Sharing the kinetic energy among the terms of the Cornell potential for strangeonium

In the continuum in three dimensions, H = −2∇² + V(r), in GeV and GeV⁻¹, for two quarks of mass 0.5, with V(r) = −0.25/r + 0.15r. Bound the lowest level E for ℓ = 0, ℓ = 1 and ℓ = 3 by splitting H into two one-term problems. Errors, in brackets, are relative to the kinetic energy.

Bounds are rounded outwards (lower ones down, upper ones up), and the scaled levels ε are rounded down. Errors come from the printed numbers.

Give each term a share x of T = −2∇². The lowest level of a sum is at least the sum of the lowest levels, which by scaling are 0.03125ε/x for −0.25/r and 2·0.075^(2/3) x^(1/3) ε for 0.15r. Each ε is the level for coefficients of unit size. It depends on λ, where the centrifugal term is (λ² − ¼)/r². For −1/r, ε = −1/(1 + 2λ)². Validated node counts bound ε from below in the other cases. The best shares make ⟨T⟩ equal in the pieces' own ground states. Next, λ²/r² can have its own shares y, so that a piece's kinetic part is proportional to x(−d²/dr² − 1/(4r²)) + yλ²/r², and its own λ is λ√(y/x). The best y make the pieces agree on ⟨1/r²⟩ too. Moments are uncertified, as is a piece's slack, which is its energy in the true state minus its lowest level. Errors are measured from the middle of the true level's interval.

For ℓ = 0, λ = 0.5, and the true level has 0.740601 < E < 0.740602, ⟨T⟩ ≈ 0.310 and ⟨1/r²⟩ ≈ 0.235. With ε = −0.25 and 2.3381, equal shares give −0.0156 + 0.6601, or E ≥ 0.644 (31%), and ⟨T⟩ ≈ 0.0313 and 0.440. Shares 0.158 and 0.842 give −0.04945 + 0.78530, or E ≥ 0.7358 (1.5%), with ⟨T⟩ ≈ 0.313 and 0.311, and ⟨1/r²⟩ ≈ 0.313 and 0.224. With both kinds of share:
term | x | y | own λ | ε | level | ⟨1/r²⟩ | share of slack
−0.25/r | 0.096 | 0.249 | 0.80526 | −0.14674 | −0.04777 | 0.237 | 89%
0.15r | 0.904 | 0.751 | 0.45573 | 2.28805 | 0.78691 | 0.237 | 11%
This sums to E ≥ 0.7391 (0.48%), so y removes 69% of the error. The radial function exp(−½(r/b)²) has ⟨H⟩ ≈ 3/b² − 0.2820948/b + 0.169257b. At b = 3.12 that is 0.30819 − 0.09041 + 0.52808, so E ≤ 0.7459 (1.7%). The radial function exp(−½(r/b)^1.6) has ⟨H⟩ ≈ 1.95593/b² − 0.237665/b + 0.2091373b. At b = 2.51 that is 0.310460 − 0.094687 + 0.524935, so E ≤ 0.74071 (0.035%).

For ℓ = 1, λ = 1.5, and the true level has 1.1408549 < E < 1.1408550, ⟨T⟩ ≈ 0.417 and ⟨1/r²⟩ ≈ 0.0591. With ε = −0.0625 and 3.36125, equal shares give −0.0039 + 0.9489, or E ≥ 0.945 (47%), and ⟨T⟩ ≈ 0.00781 and 0.633. Shares 0.0684 and 0.9316 give −0.02855 + 1.16766, or E ≥ 1.1391 (0.42%), with ⟨T⟩ ≈ 0.417 and 0.418, and ⟨1/r²⟩ ≈ 0.0696 and 0.0586. With both kinds of share:
term | x | y | own λ | ε | level | ⟨1/r²⟩
−0.25/r | 0.03 | 0.0874 | 2.5603 | −0.0266944 | −0.027807 | 0.0591
0.15r | 0.97 | 0.9126 | 1.4549 | 3.31865 | 1.168484 | 0.0591
This sums to E ≥ 1.14067 (0.044%), so y removes 89% of the error. The radial function r exp(−½(r/b)^1.7) has ⟨H⟩ ≈ 3.4308012/b² − 0.158954/b + 0.271684862b. At b = 2.87 that is 0.4165161 − 0.0553847 + 0.7797356, so E ≤ 1.140867 (0.0029%).

For ℓ = 3, λ = 3.5, and the true level has 1.7627935 < E < 1.7627936, ⟨T⟩ ≈ 0.610 and ⟨1/r²⟩ ≈ 0.0200. With ε = −0.015625 and 5.05092, equal shares give −0.0010 + 1.4259, or E ≥ 1.424 (56%), and ⟨T⟩ ≈ 0.00195 and 0.951. Shares 0.0283 and 0.9717 give −0.017254 + 1.779448, or E ≥ 1.76219 (0.099%), with ⟨T⟩ ≈ 0.610 and 0.610, and ⟨1/r²⟩ ≈ 0.0218 and 0.0199. With both kinds of share:
term | x | y | own λ | ε | level | ⟨1/r²⟩
−0.25/r | 0.011 | 0.032 | 5.9696 | −0.00597287 | −0.0169684 | 0.0200
0.15r | 0.989 | 0.968 | 3.4626 | 5.02211 | 1.7797370 | 0.0200
This sums to E ≥ 1.762768 (0.0042%), so y removes 96% of the error. The radial function r³ exp(−½(r/b)^1.7) has ⟨H⟩ ≈ 5.6246845/b² − 0.1031231/b + 0.39082863b. At b = 3.04 that is 0.6086267 − 0.0339221 + 1.1881190, so E ≤ 1.762824 (0.0050%).